A lower bound from overlapping impurity models for a 16-site piece of the square lattice in the Hubbard model

The sites, with one orbital each, lie on a square grid:

 1   2   3   4   5   6
 7   8   9      10  11
        12  13  14
            15  16

The 20 nearest-neighbour bonds are 1–2–3–4–5–6, 7–8–9, 10–11, 12–13–14, 15–16, 1–7, 2–8, 3–9, 5–10, 6–11, 9–12, 10–14, 13–15 and 14–16. The Hamiltonian is H = −t Σ hᵢⱼ + U Σ nᵢ↑nᵢ↓, where hᵢⱼ = Σσ (c†ᵢσ cⱼσ + h.c.) hops along a bond. Here t = 1 and U = 1, so energies are in units of t.

We bound E₀, the lowest energy of this finite lattice model with eight electrons, by writing H as small impurity models plus free electrons.

Bounds are rounded outwards (lower ones down, upper ones up). Gaps and their percentages come from the printed numbers.

The one-electron levels are ±2.618, ±2.370, ±2.016, ±1.400, ±1, ±0.528, ±0.382 and ±0.283, so eight free electrons close a shell below a gap of 0.400. The best determinant found gives −15.781 and a matrix-product state of bond dimension 320 gives E₀ ≤ −15.910. The difference, 0.129, serves as the correlation energy.

Let P be the spin-summed density matrix of free electrons at a temperature τ. For τ = 0.1, the best of seven tried for single sites, the chemical potential is −1.20 and the occupations, each rounded from its full value, are over 1.99 (×3), 1.76, 0.24 and under 0.01 (×11). In P, site i is tied to just one other orbital, its bath fᵢ ∝ Σ Pᵢⱼcⱼ over j ≠ i. Since n↑n↓ = 0.5(n − 1)² + 0.5(n − 1), we take from H, for each site, the two-orbital piece 0.5(nᵢ − 1)² − vΣσ(c†ᵢσfᵢσ + h.c.) + a(nᵢ − 1) + b(Σσ f†ᵢσfᵢσ − 1), with fᵢ normalized. What remains has no interaction, and the lowest energies of all the parts add up to a lower bound, although the fᵢ overlap. A piece's lowest energy is taken over all electron numbers. Below, fᵢ is row i of 100P, rounded and without its smallest entries, for the first of the equivalent sites; v, a and b are tuned; and the slack is the piece's mean in the symmetry-averaged trial state less its bound.

sites | fᵢ ∝ | v | a | b | energy ≥ | slack
1, 7 | 51c₇ + 42c₂ + 41c₈ − 17c₁₂ − 14c₄ − 9c₁₃ − 6c₅ + 6c₁₀ + 6c₁₁ + 6c₁₆ + 5c₁₄ − 4c₉ | 0.3 | 0.83 | 0.16 | −0.5625 | 0.013
2, 8 | 47c₈ + 42c₁ + 41c₇ + 28c₃ + 24c₉ + 8c₄ − 5c₁₃ − 3c₁₅ | 0.2 | 0.68 | 0.11 | −0.3481 | 0.018
3, 9 | 52c₉ + 43c₄ + 28c₂ + 27c₁₂ + 24c₈ + 20c₅ − 12c₁₄ − 12c₁₆ − 6c₁₁ − 6c₁₅ + 4c₆ − 4c₇ − 4c₁₀ + 3c₁₃ | 0.17 | 0.58 | 0.09 | −0.2602 | 0.027
4, 12 | 43c₃ + 38c₅ + 27c₉ + 21c₆ − 17c₇ + 15c₁₀ − 14c₁ + 11c₁₁ + 11c₁₂ − 11c₁₆ − 10c₁₅ + 8c₂ − 7c₁₄ − 5c₁₃ | 0.07 | 0.55 | 0.04 | −0.1152 | 0.028
5, 13 | 47c₁₀ + 46c₆ + 41c₁₁ + 38c₄ + 20c₃ − 11c₁₅ + 10c₁₄ − 9c₇ − 8c₁₃ − 6c₁ − 5c₈ − 5c₁₂ − 5c₁₆ + 3c₉ | 0.48 | 0.83 | 0.12 | −0.8934 | 0.009
6, 15 | 46c₅ + 41c₁₀ + 38c₁₁ + 21c₄ − 11c₁₃ − 11c₁₅ − 10c₁₂ + 8c₁₄ − 6c₉ − 5c₁₆ + 4c₃ − 3c₈ | 0.22 | 0.61 | −0.08 | −0.4426 | 0.010
10, 14 | 47c₅ + 44c₁₁ + 41c₆ + 33c₁₄ + 16c₁₆ + 15c₄ − 12c₉ + 10c₁₃ + 8c₁₅ − 7c₁₂ + 6c₁ + 5c₇ − 4c₃ | 0.37 | 0.9 | 0.22 | −0.6908 | 0.013
11, 16 | 44c₁₀ + 41c₅ + 38c₆ + 16c₁₄ − 12c₉ + 11c₄ − 11c₁₂ + 6c₁ − 6c₃ + 6c₇ − 5c₁₃ − 5c₁₅ | 0.11 | 0.61 | 0.05 | −0.1966 | 0.015

The 16 pieces add up to at least −7.0188. H's one-body matrix less theirs has eigenvalues e = −2.866, −2.438, −1.895, −1.719, −1.718, −1.715, −1.356, −1.336, −0.771, −0.651, −0.612, 0.211, 0.396, 0.979, 1.236 and 1.656, and the remainder is Σ e(n − 1) over those orbitals, plus (U/2)(8 − 16) = −4. With 8 electrons Σ e(n − 1) is at least −5.237, so E₀ ≥ −4 − 5.237 − 7.0188 = −16.2558. The 16 pieces' slacks add up to 0.266, which is 77% of the 0.3458 between this and the upper bound. The pieces take so much hopping that the gap at the Fermi level shrinks from 0.400 to almost nothing in the remainder.

With P unrounded, τ sets how far the baths reach. A piece can also be a bond with its baths (orthogonalized to it and each other), any one-body terms and tuned shares of U. Each bound is found and verified in about 0.2 s for sites and 1.7 s for bonds, and gaps are shares of the correlation energy.

τ | neighbours' share of Σ Pᵢⱼ², i ≠ j | E₀ ≥ from 16 sites | gap | E₀ ≥ from 20 bonds | gap
0.1 | 65% | −16.220 | 240% | −16.042 | 102%
0.2 | 68% | −16.230 | 248% | −16.065 | 120%
0.3 | 71% | −16.301 | 303% | −16.078 | 130%
0.5 | 78% | −16.375 | 360% | −16.115 | 159%
0.7 | 83% | −16.398 | 378% | −16.142 | 180%
1 | 89% | −16.408 | 386% | −16.165 | 198%
2 | 97% | −16.404 | 383% | −16.196 | 222%

Without baths, the bounds and gaps are −16.808 (696%) for sites, −16.764 (662%) for bonds, −16.499 (457%) for triples and −16.220 (240%) for connected sets of four. At best, −16.042 ≤ E₀ ≤ −15.910. At other U, the best of those temperatures give:

U | best determinant | E₀ ≤ | τ | E₀ ≥ from sites | gap | τ | E₀ ≥ from bonds | gap
0.5 | −16.2933 | −16.3268 | 0.1 | −16.4347 | 322% | 0.1 | −16.3730 | 138%
2 | −14.764 | −15.234 | 0.2 | −15.927 | 147% | 0.1 | −15.600 | 78%
4 | −12.949 | −14.328 | 2 | −15.470 | 83% | 0.7 | −15.083 | 55%
8 | −10.961 | −13.409 | 2 | −14.943 | 63% | 1 | −14.526 | 46%